A donor in an oblate valley

The masses along x, y and z are 1, 1 and 0.2. In effective atomic units H = ½p_x² + ½p_y² + 2.5p_z² − 1/r. Enclose E, the third level with L_z = m = 0 and odd parity under z → −z, in the 3D continuum.

Bounds are rounded outwards (lower ones down, upper ones up). Gaps and percentages come from the printed numbers.

Lowering every inverse mass to 1 leaves a Coulomb level with n = 4, so E ≥ −1/(2·1·4²) ≥ −0.03125.

To prove E ≥ ε, show that H − ε has at most two negative eigenvalues. For a share t of the kinetic energy, write H − ε = [t(p² + λ²)/2 − 1/r] + W. The bracket is diagonal in the Sturmians, which are Coulomb functions with the common exponent λ and ⟨1/r⟩ = 1. Its entries are tλn − 1, with n = radial nodes + ℓ + 1, so only the first few are negative. W is a sum of squares ‖Xψ‖². Projecting each Xψ on a few Sturmians can only lower it, and leaves a finite matrix (Bazley–Fox).

Take t = 1, λ = 0.18 and ε = −0.01621, so that W = 2p_z² + 0.00001. Drop the last term, which is positive. Let c₁ to c₉ be ψ's coefficients on (nℓ) = 2p, 3p, 4p, 4f, 5p, 5f, 6p, 6f, 6h. The bracket is nonnegative on all others, and on these it gives
  −0.64c₁² − 0.46c₂² − 0.28c₃² − 0.28c₄² − 0.1c₅² − 0.1c₆² + 0.08c₇² + 0.08c₈² + 0.08c₉².
Projected on n ≤ 5, the term in p_z² adds
  0.42857(c₁ + (12/25)c₂ − (2√10/125)c₃ − 0.60716c₄ − (√5/25)c₅ − (3√5/25)c₆ − (√35/125)c₇ − (9√10/250)c₈)²
  + 0.51840(c₂ + (7√10/40)c₃ + (√10/60)c₄ − (√5/12)c₅ − (√5/4)c₆ − (√35/60)c₇ − (3√10/40)c₈)²
  + 0.56700(c₃ + (2/21)c₄ + (√2/3)c₅ + (√2/21)c₆ − (√14/21)c₇ − (3/7)c₈)²
  + 0.53486(c₄ + (5√2/52)c₆ − (4/39)c₈ − (5√35/39)c₉)²
  + 0.50400(c₅ + (1/7)c₆ + (2√7/7)c₇ + (3√2/14)c₈)²
  + 0.24725(c₆ + (√2/3)c₈ + (2√70/75)c₉)²
  + 0.18000(c₇)²
  + 0.18000(c₈)²
  + 0.18000(c₉)².
The sum has the diagonal −0.211, 0.157, 0.447, 0.419, 0.551, 0.363, 0.572, 0.506, 0.580. Eliminating c₉ down to c₁ gives the pivots 0.580, 0.498, 0.512, 0.285, 0.290, 0.072, −0.097, −0.053, 3.30. With only two negative pivots, E ≥ −0.01621.

Now every square is projected on n ≤ N + 1 and ℓ ≤ max ℓ + 1. The upper bound is Rayleigh–Ritz's on n ≤ N, with its own λ, and both are checked in interval arithmetic.
N | max ℓ | functions | λ | t | lower | upper | gap/binding | seconds, given λ
4 | 3 | 4 | 0.2 | 0.82 | −0.0166 | −0.0099 | 0.51 | 0.04
6 | 5 | 9 | 0.15 | 0.99997 | −0.01406 | −0.0120 | 0.16 | 0.05
8 | 7 | 16 | 0.15 | 0.99997 | −0.01343 | −0.01278 | 0.049 | 0.04
11 | 10 | 30 | 0.2 | 0.65 | −0.013177 | −0.013109 | 0.0052 | 0.03
15 | 11 | 54 | 0.2 | 0.65 | −0.0131527 | −0.0131459 | 5.2e-4 | 0.03
21 | 13 | 98 | 0.25 | 0.42 | −0.01314924 | −0.01314856 | 5.2e-5 | 0.04
29 | 16 | 168 | 0.3 | 0.29 | −0.013148940 | −0.013148853 | 6.6e-6 | 0.07
41 | 20 | 310 | 0.4 | 0.16 | −0.0131488985 | −0.0131488957 | 2.1e-7 | 0.1
λ and t are only roughly tuned in each row, so a row can do worse than an earlier bound. The binding energy obeys 0.0131488957 ≤ −E ≤ 0.0131488985, and relative gaps use its lower end. The earlier lower bounds fall short of the best upper one by 138% (heaviest mass) and 23% (the worked projection).

At N = 21 and ε = −0.01314924, W = 0.29(p_x² + p_y²) + 2.29p_z² + 0.00002424. Without the term in p_x² + p_y², the bound is −0.0192; without p_z², the bound is −0.055.

Keeping only the lowest angular momenta, at N = 21 and the same λ, with t searched afresh:
max ℓ | its weight in ψ at N = 41 (uncertified) | lower | upper
1 | 0.4532 | −0.0210 | −0.0091
3 | 0.4218 | −0.0157 | −0.0117
5 | 0.1071 | −0.01352 | −0.01281
7 | 0.0157 | −0.013207 | −0.013086
9 | 0.0019 | −0.0131577 | −0.013138

The best Ritz function's moments (uncertified) are ⟨1/r⟩ ≈ 0.0263, ⟨x² + y²⟩ ≈ 1310, ⟨z²⟩ ≈ 1490, ⟨p_x² + p_y²⟩ ≈ 0.0116 and ⟨p_z²⟩ ≈ 0.00294.

Other levels, bounded the same way:
sector | level | lower | upper | level − E ≥ | ≤
m = 0, even in z | 1 | −0.269355 | −0.269334 | −0.256207 | −0.256185
m = 1, even in z | 1 | −0.083655 | −0.083650 | −0.070507 | −0.070501
m = 1, odd in z | 1 | −0.024572 | −0.024570 | −0.011424 | −0.011421
m = 0, odd in z | 1 | −0.042784 | −0.042782 | −0.029636 | −0.029633

Varying the mass along z:
mass along z | binding at least | at most
0.06 | 0.006560 | 0.006562
0.14 | 0.010759 | 0.010761
0.2 | 0.013148 | 0.013149
0.28 | 0.015861 | 0.015862